The monomer–dimer gas on a two-dimensional net with coordination 5 and 6

The infinite net has sites A, B, C and D in each cell (r₁,r₂). The bonds are A–B, A–C, A–C(0,−1), A–D, A–D(0,−1), B–C, B–C(−1,0), B–C(−1,−1), B–D, B–D(0,−1), C–D and their translates, where a bare letter means cell 0. Dimers cover bonds, no two sharing a site, with activity z = 1/4. Bound the pressure p = lim (ln Z)/N per site.

Bounds are rounded outwards (lower ones down, upper ones up). Gaps and percentages come from the printed numbers.

By Heilmann–Lieb the matching polynomial's roots are real, with squares x ≤ 4(6 − 1) = 20. So p is the mean of g(x) = ½ ln(1 + (1/4)x), whose derivatives alternate in sign. By Godsil, ⟨xᵏ⟩ counts closed walks of length 2k on the tree of self-avoiding paths.

From A or D, the paths of 1, 2, … steps number 5, 23, 97, 398, 1612, and the closed walks of 2, 4, … steps 5, 5² + 3×5 + 2×4 = 48, 5³ + 2×5×23 + 3×5² + 2×4² + 97 = 559, then 7143 and 96412.
From B or C, the paths of 1, 2, … steps number 6, 27, 112, 448, 1780, and the closed walks of 2, 4, … steps 6, 6² + 3×4 + 3×5 = 63, 6³ + 2×6×27 + 3×4² + 3×5² + 112 = 775, then 10280 and 142549.
With six rings of 3 bonds per cell, the mean first departs from that on the tree of all non-reversing paths at k = 3: 676 − 6×6/4 = 667.

For k = 0, 1, …, the moments mₖ = ⟨xᵏ⟩ begin 1, 11/2, 111/2, 667, 17423/2, 238961/2, 1692441, 49056291/2. The means of (20 − x)xᵏ begin 29/2, 109/2, 443, 9257/2, 109499/2, 697169.

A Gauss, Radau or Lobatto rule replaces the spectrum by a few weighted nodes with the same moments up to order K, fixing none, one or both ends of x's range as nodes. The others are the roots of a polynomial that is orthogonal under the weight which vanishes at those ends. The rule integrates a Hermite interpolant of g, whose remainder has one sign, so rules with a node at 0 give lower bounds and the others upper bounds.
K = 1: Lobatto gives (29/40) g(0) + (11/40) g(20), so p ≥ 0.246.
   Gauss gives g(11/2), so p ≤ 0.433.
K = 2: Radau gives (101/222) g(0) + (121/222) g(111/11), so p ≥ 0.343.
   Radau gives (841/942) g(109/29) + (101/942) g(20) ≈ 0.296 + 0.096, so p ≤ 0.392.
K = 3: Lobatto gives 0.3898 g(0) + 0.56478 g(886/109) + 0.04546 g(20) ≈ 0 + 0.3132 + 0.0407, so p ≥ 0.353.
   Gauss, from the roots of 101x² − 1447x + 2353, gives 0.6571 g(1.870) + 0.3429 g(12.46) ≈ 0.1260 + 0.2425, so p ≤ 0.369.
K = 4: Radau, from the roots of 2353x² − 43579x + 154397, gives 0.2934 g(0) + 0.4695 g(4.773) + 0.23706 g(13.748) ≈ 0 + 0.18437 + 0.17661, so p ≥ 0.3609.
   Radau, from the roots of 13813x² − 171879x + 224017, gives 0.59475 g(1.4792) + 0.38565 g(10.964) + 0.019598 g(20) ≈ 0.0936 + 0.2544 + 0.0176, so p ≤ 0.3656.
K = 5: Lobatto, from the roots of 224017x² − 3733689x + 11324065, gives 0.2647 g(0) + 0.44701 g(3.9864) + 0.279747 g(12.6806) + 0.008535 g(20) ≈ 0 + 0.15454 + 0.19973 + 0.00765, so p ≥ 0.3619.
   Gauss, from the roots of 45304x³ − 1031441x² + 5728939x − 4481957, gives 0.47924 g(0.9325) + 0.34773 g(7.299) + 0.17303 g(14.536) ≈ 0.05021 + 0.18054 + 0.13266, so p ≤ 0.3635.

Gaps are relative to the last row's midpoint, p ≈ 0.363, and K = 9 is skipped.
K | p ≥ | p ≤ | gap/p
6 | 0.36262 | 0.36313 | 0.14%
7 | 0.36272 | 0.36290 | 0.050%
8 | 0.362799 | 0.362859 | 0.017%
10 | 0.3628200 | 0.3628273 | 0.0020%
11 | 0.3628213 | 0.3628240 | 0.00074%
These rules and 11 exact moments took 0.8 s. The Mayer series begins 11/16 − 111/128 + 667/384 − 17423/4096 ≈ −2.696, with growing terms. Over a range of z, K = 8 gives:
z | p ≥ | p ≤
1/16 | 0.134824 | 0.134825
1/8 | 0.228672 | 0.228676
1/4 | 0.362799 | 0.362859
1/2 | 0.53823 | 0.53889
1 | 0.7507 | 0.7547
5/2 | 1.074 | 1.095

The covered share of the sites is ρ = ⟨zx/(1 + zx)⟩. Its derivatives in x alternate too, and the rules without the top node are Padé approximants. These are the first few.
ρ ≤ 11z/(2 + 11z) ≤ 0.5790
ρ ≥ 121z/(22 + 222z) ≥ 0.3903
ρ ≤ (1111z + 4706z²)/(202 + 2894z + 4706z²) ≤ 0.4689
ρ ≥ (25883z + 218186z²)/(4706 + 87158z + 308794z²) ≥ 0.4390
ρ ≤ (498344z + 6317107z² + 8963914z³)/(90608 + 2062882z + 11457878z² + 8963914z³) ≤ 0.4510
K = 11 gives 0.447631 ≤ ρ ≤ 0.447659. The Bethe approximation, which ignores rings, gives p ≈ 0.36375, and that lies 0.26% of p above the upper bound.